Flux 0 or π in the spinless t–V model on the chain with third-neighbour bonds

Spinless fermions move on an infinite one-dimensional lattice. The bonds are of two types:
  α (first neighbours): j–(j+1), with t = 1, V = 4
  β (third neighbours): j–(j+3), with t = 0.25, V = 1
Each site has four bonds.

  H = Σ_bonds [−t T_ij + V n_i n_j],

with T_ij = c†_i c_j + h.c. and n_i = c†_i c_i. In a second model t has the opposite sign on j–(j+1), in every cell. Which has the lower ground-state energy per site e, at n = 1/4, 1/3, 1/2, 2/3 and 3/4 fermions per site?

Bounds are rounded outwards (lower ones down, upper ones up). Gaps come from the printed numbers.

Only the product of signs around a ring matters. The mean diagonal element of the k-th power of the matrix −t_ij sums closed walks of k steps. For k = 2 to 6 it is 2.125, 0, 9.5234375, 0 and 50005/1024 in the first model, and 2.125, 0, 5.5234375, 0 and 15445/1024 in the second, so rings of four sites tell them apart.

Lower bounds come from Anderson's argument. In a symmetry-averaged state equivalent terms have equal means, so one cell of H − μ Σ n_i has the same mean as any cluster operator h with the same total coefficient for each type of term. That mean is at least the lowest level of h over all particle numbers. In the second model the symmetries may change signs of c, so within a type a hopping on a reversed bond counts with a minus sign. The coefficients are optimized on the sites 0 1 2 3 4 6, and then on 0 1 2 3 4 5 6 7 8 9 10 11 12, in 2 s a point. Upper bounds are from matrix-product states of bond dimension up to 56. The gap between the two is given relative to the energy that the upper bound gains over uncorrelated sites, filled at random.

For the first model at n = 1/2, with sites numbered from 1 as listed, the coefficients on six sites, at μ = 5, round to
  h = −0.214 T_12 − 0.145 T_23 − 0.343 T_34 − 0.298 T_45 − 0.099 T_14 − 0.113 T_25 − 0.038 T_46 − 0.922 n_1 n_2 + 1.896 n_2 n_3 + 2.481 n_3 n_4 + 0.545 n_4 n_5 + 1.032 n_1 n_4 − 0.031 n_2 n_5 − 0.001 n_4 n_6 − 0.056 n_1 − 0.472 n_2 − 2.188 n_3 − 2.028 n_4 − 0.257 n_5 + 0.001 n_6.
With 0, 1, 2, … fermions the lowest levels are about 0.00, −2.49, −2.691, −2.691, −2.691, −2.49, 0.00. The proved minimum gives e ≥ −2.6913 + 5 × 0.5 = −0.1913. A separate certificate, not shown, has less rounded coefficients, and its own minimum over all particle numbers gives −0.1910.

For the second, the coefficients on six sites, at μ = 5, round to
  h = 0.05 T_12 + 0.35 T_23 + 0.12 T_34 + 0.48 T_45 − 0.07 T_14 − 0.18 T_46 + 0.34 n_1 n_2 − 0.45 n_2 n_3 + 3.83 n_3 n_4 + 0.28 n_4 n_5 + 1.02 n_1 n_4 − 0.02 n_4 n_6 − 0.68 n_1 + 0.06 n_2 − 1.69 n_3 − 2.56 n_4 − 0.14 n_5 + 0.01 n_6.
The levels are about 0.00, −2.680, −2.724, −2.725, −2.724, −2.67, 0.00. The proved minimum gives e ≥ −2.7250 + 5 × 0.5 = −0.2250. A separate certificate with less rounded coefficients gives −0.2236.

The table's other lower bounds, including all those on 13 sites, come from separate certificates that are not shown. Unless stated otherwise, what follows uses the better lower bound in each row.
n | model | lower bound, 6 sites | lower bound, 13 sites | upper bound | uncorrelated sites | gap
1/4 | first | −0.4764 | −0.4176 | −0.4074 | 0.3125 | 1.4%
1/4 | second | −0.3794 | −0.3454 | −0.3407 | 0.3125 | 0.72%
1/3 | first | −0.4160 | −0.3766 | −0.3692 | 0.5556 | 0.80%
1/3 | second | −0.4135 | −0.3684 | −0.3614 | 0.5556 | 0.76%
1/2 | first | −0.1910 | −0.1631 | −0.1623 | 1.2500 | 0.057%
1/2 | second | −0.2236 | −0.1771 | −0.1736 | 1.2500 | 0.25%
2/3 | first | 1.2507 | 1.2900 | 1.2975 | 2.2222 | 0.81%
2/3 | second | 1.2532 | 1.2982 | 1.3053 | 2.2222 | 0.77%
3/4 | first | 2.0236 | 2.0824 | 2.0926 | 2.8125 | 1.4%
3/4 | second | 2.1207 | 2.1546 | 2.1593 | 2.8125 | 0.72%

The second energy minus the first lies, at
  n = 1/4: between −0.3454 + 0.4074 = 0.062 and −0.3407 + 0.4176 = 0.0769, so the first model is lower.
  n = 1/3: between −0.3684 + 0.3692 = 0.0008 and −0.3614 + 0.3766 = 0.0152, so the first model is lower.
  n = 1/2: between −0.1771 + 0.1623 = −0.0148 and −0.1736 + 0.1631 = −0.0105, so the second model is lower.
  n = 2/3: between 1.2982 − 1.2975 = 0.0007 and 1.3053 − 1.2900 = 0.0153, so the first model is lower.
  n = 3/4: between 2.1546 − 2.0926 = 0.062 and 2.1593 − 2.0824 = 0.0769, so the first model is lower.
The 6-site bounds already decide n = 1/4 and 3/4. By continuity the two energies cross between n = 1/3 and 1/2, and between n = 1/2 and 2/3.